A sum of squares for three coupled anharmonic coordinates

(a) A particle in three dimensions has H = −∇² + V with V = x⁴ + x²z²/4 + y⁴/4 + xy/4 + 4z² (ħ²/2m = 1). E₀ is its lowest energy. Enclose E₀ between a sum of squares and a Gaussian.
(b) As in (a), with V = x⁴ + x²z²/4 + 2y⁴ + xy/4 + 4z².
(c) As in (a), with V = x⁴ + x²z²/4 + 9y⁴ + xy/4 + 4z².

Bounds are rounded outwards (lower ones down, upper ones up). Gaps and percentages come from the rounded numbers as printed.

(a) For any real vector field W, H = ΣAᵢ†Aᵢ + U with Aᵢ = ∂ᵢ + Wᵢ and U = V + div W − |W|². So E₀ ≥ min U.

W = (2x/3, 2y/3, 2z/3) has div W = 2 and |W|² = 4x²/9 + 4y²/9 + 4z²/9, so
  U = x⁴ + x²z²/4 + y⁴/4 − 4x²/9 + xy/4 − 4y²/9 + 32z²/9 + 2
    = (x² − y²/6 − 2/9)² + (2/9)(y² − 7/6)² + (1/3)(xy + 3/8)² + x²z²/4 + 32z²/9 + 2767/1728
and E₀ ≥ 2767/1728 > 1.60.

W = (x, y/2, 2z) has div W = 7/2 and |W|² = x² + y²/4 + 4z², so
  U = x⁴ + x²z²/4 + y⁴/4 − x² + xy/4 − y²/4 + 7/2
    = (x² − y²/6 − 1/2)² + (2/9)(y² − 15/16)² + (1/3)(xy + 3/8)² + x²z²/4 + 385/128
and E₀ ≥ 385/128 > 3.00.

W = (x + y/12, x/12 + y/2, 2z) has div W = 7/2 and |W|² = 145x²/144 + xy/4 + 37y²/144 + 4z², so
  U = x⁴ + x²z²/4 + y⁴/4 − 145x²/144 − 37y²/144 + 7/2
    = (x² − 145/288)² + (1/4)(y² − 37/72)² + x²z²/4 + 263803/82944
and E₀ ≥ 263803/82944 > 3.18.

Upper bound. Let ψ² be Gaussian with covariance C = [[α, κ, 0], [κ, β, 0], [0, 0, δ]] and mean 0, so that its kinetic energy is tr C⁻¹/4. Here ⟨V⟩ = 3α² + αδ/4 + 3β²/4 + κ/4 + 4δ. With α = 1/3, β = 1/2, δ = 1/4 and κ = −1/60, E₀ ≤ (450/599 + 300/599 + 1) + (1/3 + 1/48 + 3/16 − 1/240 + 1) < 3.79.

So 3.18 ≤ E₀ ≤ 3.79, a gap of 16% of the zero-point energy (3.76). Numerically (uncertified) E₀ ≈ 3.748. On the same scale the lower bounds 1.60, 3.00 and 3.18 miss it by 57%, 20% and 15%, and the upper by 1.1%.

(b) W = (5x/4, 5y/4, 5z/4) has div W = 15/4 and |W|² = 25x²/16 + 25y²/16 + 25z²/16, so
  U = x⁴ + x²z²/4 + 2y⁴ − 25x²/16 + xy/4 − 25y²/16 + 39z²/16 + 15/4
    = (x² − y²/4 − 25/32)² + (31/16)(y² − 125/248)² + (1/2)(xy + 1/4)² + x²z²/4 + 39z²/16 + 10381/3968
and E₀ ≥ 10381/3968 > 2.61.

W = (x, 5y/4, 2z) has div W = 17/4 and |W|² = x² + 25y²/16 + 4z², so
  U = x⁴ + x²z²/4 + 2y⁴ − x² + xy/4 − 25y²/16 + 17/4
    = (x² − y²/8 − 1/2)² + (127/64)(y² − 54/127)² + (1/4)(xy + 1/2)² + x²z²/4 + 909/254
and E₀ ≥ 909/254 > 3.57.

W = (x + y/15, x/15 + 4y/3, 2z) has div W = 13/3 and |W|² = 226x²/225 + 14xy/45 + 401y²/225 + 4z², so
  U = x⁴ + x²z²/4 + 2y⁴ − 226x²/225 − 11xy/180 − 401y²/225 + 13/3
    = (x² − y²/30 − 91/180)² + (1799/900)(y² − 4939/10794)² + (1/15)(xy − 1/3)² + x²z²/4 + (1/150)(x − 5y/4)² + 7y²/2400 + 354761/97146
and E₀ ≥ 354761/97146 > 3.65.

Upper bound. Here ⟨V⟩ = 3α² + αδ/4 + 6β² + κ/4 + 4δ. With α = 1/3, β = 1/4, δ = 1/4 and κ = −1/150, E₀ ≤ (5625/7496 + 1875/1874 + 1) + (1/3 + 1/48 + 3/8 − 1/600 + 1) < 4.48.

So 3.65 ≤ E₀ ≤ 4.48, a gap of 19% of the zero-point energy (4.42). Numerically (uncertified) E₀ ≈ 4.418. On the same scale the lower bounds 2.61, 3.57 and 3.65 miss it by 41%, 19% and 17%, and the upper by 1.4%.

(c) W = (3x/2, 3y/2, 3z/2) has div W = 9/2 and |W|² = 9x²/4 + 9y²/4 + 9z²/4, so
  U = x⁴ + x²z²/4 + 9y⁴ − 9x²/4 + xy/4 − 9y²/4 + 7z²/4 + 9/2
    = (x² − y²/2 − 9/8)² + (35/4)(y² − 27/140)² + (xy + 1/8)² + x²z²/4 + 7z²/4 + 6481/2240
and E₀ ≥ 6481/2240 > 2.89.

W = (x, 2y, 2z) has div W = 5 and |W|² = x² + 4y² + 4z², so
  U = x⁴ + x²z²/4 + 9y⁴ − x² + xy/4 − 4y² + 5
    = (x² − y²/2 − 1/2)² + (35/4)(y² − 9/35)² + (xy + 1/8)² + x²z²/4 + 9309/2240
and E₀ ≥ 9309/2240 > 4.15.

W = (x + y/20, x/20 + 2y, 2z) has div W = 5 and |W|² = 401x²/400 + 3xy/10 + 1601y²/400 + 4z², so
  U = x⁴ + x²z²/4 + 9y⁴ − 401x²/400 − xy/20 − 1601y²/400 + 5
    = (x² − y²/40 − 81/160)² + (14399/1600)(y² − 1179/5236)² + (1/20)(xy − 1/4)² + x²z²/4 + (1/100)(x − 5y/4)² + 3y²/320 + 81573/19040
and E₀ ≥ 81573/19040 > 4.28.

Upper bound. Here ⟨V⟩ = 3α² + αδ/4 + 27β² + κ/4 + 4δ. With α = 1/3, β = 1/6, δ = 1/4 and κ = −1/300, E₀ ≤ (3750/4999 + 7500/4999 + 1) + (1/3 + 1/48 + 3/4 − 1/1200 + 1) < 5.36.

So 4.28 ≤ E₀ ≤ 5.36, a gap of 20% of the zero-point energy (5.29). Numerically (uncertified) E₀ ≈ 5.288. On the same scale the lower bounds 2.89, 4.15 and 4.28 miss it by 45%, 22% and 19%, and the upper by 1.4%.